Is there a gap in a chain of 4 species with biased exchange?

Each site of an infinite chain has the states |0⟩, |1⟩, |2⟩, |3⟩, and H = Σhᵢ, where hᵢ acts on 2 consecutive sites as 3P₁ + 3P₂ + P₃ + P₄ + P₅, with orthogonal projectors on
P₁: 2|01⟩ − 3|10⟩
P₂: |02⟩ − 3|20⟩
P₃: |03⟩ − 2|30⟩
P₄: |13⟩ − 2|31⟩
P₅: the span of |11⟩, |22⟩, |33⟩
Bound Δ, the infimum of the positive spectrum over all finite defects and domain walls between zero-energy states.

All bounds are rounded outwards (lower ones down, upper ones up). The percentage width comes from the printed bounds, as does the percentage after “at least”, which is rounded down.

The moves conserve the counts N(1), N(2) and N(3). Up to period 3, the repeating patterns on which no term acts are 0, 12 and 23.

Upper bounds. H maps a finite defect in such patterns only to other shapes and positions of it, and any positive level among these is at least Δ (z is the Bloch phase per step, tried at ±1). A search of hundreds of defects for low levels gave these examples:
- …000 2 000… only hops, in steps of 1. On it 10H = 30 − 9z − 9z⁻¹. At z = 1 this is 6/5.
- …000 1 000… only hops, in steps of 1. On it 13H = 39 − 18z − 18z⁻¹. At z = 1 this is 3/13.
- …000 3 000… only hops, in steps of 1. On it 5H = 5 − 2z − 2z⁻¹. At z = 1 this is 1/5.

On 3 sites, h₁+h₂ splits the strings on which it acts into connected classes. Those with the lowest nonzero levels are:
003 030 300: [[1,−2,0], [−2,5,−2], [0,−2,4]]/5, eigenvalues 0, 3/5, 7/5
011 101 110: [[25,−18,0], [−18,39,−18], [0,−18,40]]/13, characteristic polynomial 169x³ − 1352x² + 2887x − 1380, eigenvalues 0.671, 2.54, 4.79
013 031 103 130 301 310: [[73,−26,−90,0,0,0], [−26,65,0,0,−26,0], [−90,0,148,−26,0,0], [0,0,−26,65,0,−26], [0,−26,0,0,112,−90], [0,0,0,−26,−90,187]]/65, characteristic polynomial x(5x − 3)(5x − 7)(25x³ − 200x² + 471x − 276), eigenvalues 0, 3/5, 0.876, 7/5, 3.26, …
022 202 220: [[13,−9,0], [−9,30,−9], [0,−9,37]]/10, characteristic polynomial 100x³ − 800x² + 1819x − 1038, eigenvalues 0.863, 2.73, 4.41
023 203 230: [[3,−9,0], [−9,29,−4], [0,−4,8]]/10, characteristic polynomial x(50x² − 200x + 123), eigenvalues 0, (20 − √154)/10, (20 + √154)/10
032 302 320: [[2,−4,0], [−4,11,−9], [0,−9,27]]/10, characteristic polynomial x(25x² − 100x + 69), eigenvalues 0, (10 − √31)/5, (10 + √31)/5
033 303 330 (and 2 more with this spectrum): [[6,−2,0], [−2,5,−2], [0,−2,9]]/5, eigenvalues 3/5, 7/5, 2
112 (and 7 more with this spectrum): 1

A short certificate, checked exactly, is M = {h₁,h₂} + ΣᵢΣ_P aᵢ(P) g(P) Pᵢ ≥ 0, where h = Σg(P) P:
projector | g | a₁, a₂ | g − Σa
P₁ | 3 | 1.6, 1.22 | 0.18
P₂ | 3 | 2.2, 0.62 | 0.18
P₃ | 1 | 0.4, 0.42 | 0.18
P₄, P₅ | 1 | 0.35, 0.47 | 0.18
The anticommutators have total weight 1 at distance 1, as in H², and farther terms commute and have products ≥ 0. So the translates of M add up to at most H² − 0.18H, and Δ ≥ 0.18.

Lower bounds. Let εₘ be the least nonzero level of m consecutive terms with open ends. Terms more than 1 apart commute, so their products are ≥ 0, and ‖h‖ ≤ 3. Squaring the block and adding its translates, as Knabe did, then gives Δ ≥ (mεₘ − 3)/(m − 1), which no length below makes positive. More flexibly, a semidefinite program makes Σᵢⱼhᵢhⱼ/(m − |i − j|) − γΣhᵢ/m + Y⊗1 − 1⊗Y ≥ 0 on the block, where Y acts on the excited states of m − 1 terms, within each class of strings that they connect. Over all translates Y cancels and only distant products are missing, so H² ≥ γH and Δ ≥ γ.
m | largest matrix | εₘ ≥ | in the class of | unknowns in Y | γ | seconds
2 | 6 | 3/5 | 003 | 7 | 0.199999 | 0.1
3 | 12 | 0.4343 | 0003 | – | not run | 0.06
4 | 30 | 0.3527 | 00003 | – | not run | 0.2
5 | 90 | 0.3071 | 000003 | – | not run | 0.5
6 | 210 | 0.2792 | 0000003 | – | not run | 2

What mattered at m = 2. Each version of that inequality is limited by a worst block state (uncertified), whose products at distance 0, 1, … add up to about the best γ, in units of its energy.
version | % of its energy in the leading parts of h | products by distance | γ
Y = 0 | P₁: 50, P₂: 50 | 3.000, −3.157 | none
full | P₃: 100 | 1.000, −0.800 | 0.199999

So 0.199999 ≤ Δ ≤ 1/5, a width of under 0.001% of the upper bound. The level ε₆ exceeds Δ by at least 39%.